Torsional levels of methacrylic acid

Let φ be the O(terminal)–C–C–C(also bonded to H and H) dihedral angle of methacrylic acid (SMILES C=C(C)C(=O)O), with the dihedral O–C–O–H near 0°. In cm⁻¹, on 2π-periodic functions,

H = −F d²/dφ² + V, F = 0.717, V = 907 + 74 cos φ − 880 cos 2φ + 13 cos 3φ + 60 cos 4φ.

V was fitted to MP2/def2-TZVP energies along a relaxed scan (rms error 7 cm⁻¹), and F to the inverse reduced moment of inertia; the rounded numbers define H. Let E₀ < E₁ < … be the levels whose states are even in φ. Bound the ground level E₀ and the spacings above it, and find what they prove about the shape of methacrylic acid. All claims are about this model, not about experiment.

Bounds, including derived ones, the tabulated min U and any figure marked "at least", are rounded outwards (lower ones down, upper ones up). Percentages come from the printed numbers.

Between 0° and 180°, V peaks at 90° (1847.1). The well at 0° has V = 174.00000 and V″ = 2369.0000, so its harmonic quantum is √(2·0.717·2369.0000) = 58.28504 and its harmonic ground level 203.14252. The well at 180° has V = 0.00000 and V″ = 2751.0000, so its harmonic quantum is √(2·0.717·2751.0000) = 62.80871 and its harmonic ground level 31.40436.

For any S(φ), Barta's inequality with exp S gives E₀ ≥ min U, where U = V − 0.717(S″ + S′²). A cosine series S makes U a polynomial in cos φ, whose minimum is checked by Sturm's theorem.

S = −43.7 cos φ gives U ≈ 222.376 + 42.667 cos φ − 195.376 cos 2φ + 13.000 cos 3φ + 60.000 cos 4φ, with the minima 128 at 24° and 31.285 at 174°.

S = −46.3 cos φ − 0.64 cos 2φ gives a U with the minima 32.2446 at 40° and 31.3061 at 174°.

S = −46.075661 cos φ + 1.24169157 cos 2φ + 0.805207 cos 3φ gives a U with the minima 150 at 0°, 31.401416 at 166° and 31.401416 at 175°.

cosines in S | best min U found | distance to the upper bound 31.401425, relative to the zero-point energy 31.4 | time
1 | 31.28 | 0.39% | 80 ms
2 | 31.306 | 0.30% | 100 ms
3 | 31.401415 | 3.2×10⁻⁵% | 200 ms

Excited levels need another argument. Keep cos mφ for m ≤ M. Within the omitted waves H ≥ 0.717m², and only the first 4 of them couple back, so a finite matrix bounds every level from below. That floor passes E₂ only from m ≈ √(203.2/0.717) = 16.8. The upper ends are Ritz values, and the results after this table use M = 40. Rows that would repeat the one above are left out.

M | E₀ | E₂ | time
8 | [−177, 48] | [65, 361] | 7 ms
16 | [−33, 32] | [37, 204] | 10 ms
24 | [31.40096, 31.40156] | [202.0, 203.2] | 20 ms
32 | [31.401424, 31.401425] | [203.180468, 203.180469] | 30 ms

In this table Barta's bound with 3 cosines is passed at M = 32. The lowest harmonic level, 31.40436, is too high by at least 0.0029.

With E₁ in [156.9207, 156.9208], the spacing E₁ − E₀ is 125.51 to 125.52. The same truncation works in the other sector, where the bounds are subtracted before rounding. Among sin mφ, the lowest level is 62.786 to 62.787 above E₀. E₀ is about 1815.7 below the lowest peak, at 90°.

Which levels belong to the well at 0°? A Ritz vector's residual, over the certified distance to the neighbouring levels, bounds the error in any probability (Davis–Kahan), here by 4×10⁻⁶. The weights from 0° to 90°, with its symmetric images, are:

level | energy | weight
E₀ | [31.401424, 31.401425] | ≤ 0.001
E₁ | [156.9207, 156.9208] | ≤ 0.001
E₂ | [203.180468, 203.180469] | ≥ 0.999

So E₂ is the first of these levels to lie mostly in that range, and it is below the well's rim, 1847.1. That conformer of methacrylic acid is 171.77 to 171.78 cm⁻¹ above the ground level. Against the well at 180°, the minima alone would say 174.00, and the harmonic levels 171.74.

Gaps and ratios use the printed bounds unless stated. Intermediate decimals and uncertified values are each rounded from full precision, but the harmonic levels and the differences between wells use the printed ones.